Handy–Bessis bounds for a superconducting island with Josephson energy −15 cos φ − 2 cos 2φ + 1.2 cos 4φ

A superconducting island has H = 4n² + V in units of its charging energy e²/2C, with V = −15 cos φ − 2 cos 2φ + 1.2 cos 4φ. The phase φ has period 2π, and n = −i d/dφ counts Cooper pairs, with no cut-off. V has a local minimum of −15.8 at φ = 0; a local maximum of 14.2 at φ = π. Bound the lowest level, E₀.

Bounds, including derived ones, are rounded outwards (lower ones down, upper ones up). Widths come from the printed numbers.

The lowest state has no node, so cₜ = ∫ψ cos tφ dφ are the moments of a positive measure. For a test function h, (H − E)h = R with
  R = −4h″ + (−15 cos φ − 2 cos 2φ + 1.2 cos 4φ − E)h.
At E = E₀, ∫Rψ dφ = 0. Taking h = cos tφ gives
  0.6cₜ₊₄ − cₜ₊₂ − 7.5cₜ₊₁ + [4t² − E]cₜ − 7.5cₜ₋₁ − cₜ₋₂ + 0.6cₜ₋₄ = 0
With c₀ = 1, in terms of E, c₁, c₂ and c₃,
  c₄ = (5E + 75c₁ + 10c₂)/6
  c₅ = (75 − 30c₁ + 10Ec₁ + 75c₂ + 4c₃)/6
  c₆ = (30 + 25E + 600c₁ − 448c₂ + 30Ec₂ + 225c₃)/18
  c₇ = (750 + 375E + 5349c₁ + 100Ec₁ + 1950c₂ − 2120c₃ + 60Ec₃)/36
  c₈ = (17067 − 9350E + 150E² − 144750c₁ + 4500Ec₁ − 6625c₂ + 600Ec₂ + 4500c₃)/108

Their Toeplitz matrix must be positive. Where that fails, some h has R > 0, which the integral above forbids at E₀. At E = −11.6,
  h = 2.3 + cos φ + cos 2φ
  h″ = −cos φ − 4 cos 2φ
  R = 18.18 − 27.4 cos φ + 16.1 cos 2φ − 7.9 cos 3φ + 1.76 cos 4φ + 0.6 cos 5φ + 0.6 cos 6φ
R is positive, with minimum 0.45 at φ ≈ ±0.475. As h > 0 too, the local energy E + R/h exceeds E, and E₀ > −11.6 (Barta).
At E = −10.69,
  h = 348 + 465 cos φ + 163 cos 2φ + 30 cos 3φ − cos 4φ − 2 cos 5φ − cos 6φ
  h″ = −465 cos φ − 652 cos 2φ − 270 cos 3φ + 16 cos 4φ + 50 cos 5φ + 36 cos 6φ
  R = 69.02 − 89.85 cos φ + 40.17 cos 2φ + 1.7 cos 3φ − 29.09 cos 4φ + 42.62 cos 5φ − 40.89 cos 6φ + 27.5 cos 7φ + 0.4 cos 8φ − 1.2 cos 9φ − 0.6 cos 10φ
R is positive, with minimum 3.1 at φ ≈ ±0.426. Also h > 0, so E₀ > −10.69.
At E = −8,
  h = −0.4 − 2 cos φ − cos 2φ
  h″ = 2 cos φ + 4 cos 2φ
  R = 12.8 − 8.5 cos φ − 8.8 cos 2φ + 8.3 cos 3φ + 0.52 cos 4φ − 1.2 cos 5φ − 0.6 cos 6φ
R is positive, with minimum 1.2 at φ ≈ ±0.821. Here h changes sign at φ ≈ ±1.33. Kept only where h < 0, so that hR < 0, the test function is a trial state of energy below E, so E₀ < −8.
At E = −10.64,
  h = −330 − 457 cos φ − 156 cos 2φ − 30 cos 3φ + cos 4φ + 2 cos 5φ + cos 6φ
  h″ = 457 cos φ + 624 cos 2φ + 270 cos 3φ − 16 cos 4φ − 50 cos 5φ − 36 cos 6φ
  R = 72.9 − 100.28 cos φ + 62.66 cos 2φ − 55.9 cos 3φ + 43.64 cos 4φ − 37.92 cos 5φ + 45.04 cos 6φ − 27.5 cos 7φ − 0.4 cos 8φ + 1.2 cos 9φ + 0.6 cos 10φ
R is positive, with minimum 3.6 at φ ≈ ±0.698. Here h changes sign at φ ≈ ±3.00, so E₀ < −10.64.
The table has the best bounds found as more moments are used, each with an exactly checked h. Diagonalization guides the search for E. The interval's width is relative to the first excitation energy, E₁ − E₀ ≈ 11.0.

moments up to | largest parity block | E₀ | width | seconds
harmonic 4 | 3 | [−15.9, 14.3] | 2.7 | 0.03
harmonic 6 | 4 | [−11.3, −9.0] | 0.21 | 0.03
harmonic 8 | 5 | [−11.00, −10.32] | 0.062 | 0.04
harmonic 10 | 6 | [−10.681, −10.649] | 0.0029 | 0.05
harmonic 12 | 7 | [−10.6668, −10.6637] | 2.8×10⁻⁴ | 0.06
harmonic 14 | 8 | [−10.66531, −10.66519] | 1.1×10⁻⁵ | 0.07
harmonic 16 | 9 | [−10.6652495, −10.6652448] | 4.3×10⁻⁷ | 0.08
harmonic 20 | 11 | [−10.6652472, −10.6652471] | 9.1×10⁻⁹ | 0.1

Let E* be the lowest level for V = −15 cos φ − cos 2φ + 1.2 cos 4φ. With test functions h,
  R = −4h″ + (−15 cos φ − cos 2φ + 1.2 cos 4φ − E)h
  0.6cₜ₊₄ − 0.5cₜ₊₂ − 7.5cₜ₊₁ + [4t² − E]cₜ − 7.5cₜ₋₁ − 0.5cₜ₋₂ + 0.6cₜ₋₄ = 0
  c₄ = (5E + 75c₁ + 5c₂)/6
  c₅ = (75 − 35c₁ + 10Ec₁ + 75c₂ − c₃)/6
  c₆ = (30 + 25E + 825c₁ − 971c₂ + 60Ec₂ + 450c₃)/36
At E = −10.7,
  h = 99 + 110 cos φ + 40 cos 2φ + 5 cos 3φ − cos 4φ
  h″ = −110 cos φ − 160 cos 2φ − 45 cos 3φ + 16 cos 4φ
  R = 213.7 − 222.5 cos φ + 131 cos 2φ − 48 cos 3φ − 13.4 cos 4φ + 71 cos 5φ + 24.5 cos 6φ + 3 cos 7φ − 0.6 cos 8φ
R is positive, with minimum 3.0 at φ ≈ ±0.564. Also h > 0, so E* > −10.7.
At E = −9.7,
  h = −68 − 103 cos φ − 30 cos 2φ − 6 cos 3φ + cos 4φ
  h″ = 103 cos φ + 120 cos 2φ + 54 cos 3φ − 16 cos 4φ
  R = 128.5 − 115.2 cos φ + 96 cos 2φ − 67 cos 3φ + 52.1 cos 4φ − 66.3 cos 5φ − 18.5 cos 6φ − 3.6 cos 7φ + 0.6 cos 8φ
R is positive, with minimum 3.2 at φ ≈ ±1.13. Here h changes sign at φ ≈ ±2.37, so E* < −9.7.
Moments up to harmonic 20 put E* in [−10.1914721, −10.1914720], and E* − E₀ in [0.4737750, 0.4737752].